The critical coupling of a confined well on the half-line

A particle on the half-line is kept in 0 < x < 1, with ψ(0) = 0 and ∂ψ/∂n = −ψ at x = 1. It has H = p² − λv, with ħ = 1 and v = x²(1 − x). Enclose the coupling λ₁ above which it has a negative level.

Bounds are rounded outwards (lower ones down, upper ones up), and β is rounded up. Gaps and percentages come from the rounded numbers as printed.

Writing ψ = xf(x) makes f a radial function in 3 dimensions, with ∇²f = f″ + 2f′/x and weight x². The wall sets f′(1) = −2f(1). Let G invert f ↦ −∇²f; here Gxⁿ = ((n + 4)/2 − xⁿ⁺²)/((n + 2)(n + 3)). Then 1/λ₁ is the top eigenvalue of the positive Birman–Schwinger operator K = Gv. The trace of K is (Gv)(0) = 3/20 − 7/60 = 1/30, so λ₁ ≥ 30.

For f > 0 and g = Kf, −∇²g = vf, so Barta's inequality and the Rayleigh quotient of g give inf f/g ≤ λ₁ ≤ ∫vfg/∫vg². Integrals use ∫xⁿ = 1/(n + 3) with the weight.

With f = 1, vf = x² − x³ and g = (1/60)h, where h = 2 − 3x⁴ + 2x⁵.
  (2 − 3x⁴ + 2x⁵)(f/g − 30) = 90x⁴ − 60x⁵ = x⁴(90 − 60x) ≥ 0
  ∫vfh = 2/5 − 1/3 − 1/3 + 1/2 − 2/11 = 17/330
  ∫vh² = 4/5 − 2/3 − 4/3 + 2 − 8/11 + 9/13 − 3/2 + 16/15 − 1/4 = 701/8580
So λ₁ ≥ 30 and λ₁ ≤ 60·(17/330)/(701/8580) = 26520/701 < 37.84.

By the trace, K's other eigenvalues are at most 1/30 − 701/26520 ≤ 0.007 = β. This f has ∫vf² = 1/5 − 1/6 = 1/30, and Temple's inequality for K gives λ₁ ≥ (∫vfg − β∫vf²)/(∫vg² − β∫vfg) = (17/19800 − 0.007·(1/30))/(701/30888000 − 0.007·(17/19800)) = 120705/3221 > 37.47.

So 37.47 ≤ λ₁ ≤ 37.84, a gap of 0.98% of λ₁ itself. Numerically (uncertified) λ₁ ≈ 37.717. On the same scale the lower bounds 30.00, 30.00 and 37.47 miss it by 20%, 20% and 0.65%, and the upper by 0.33%.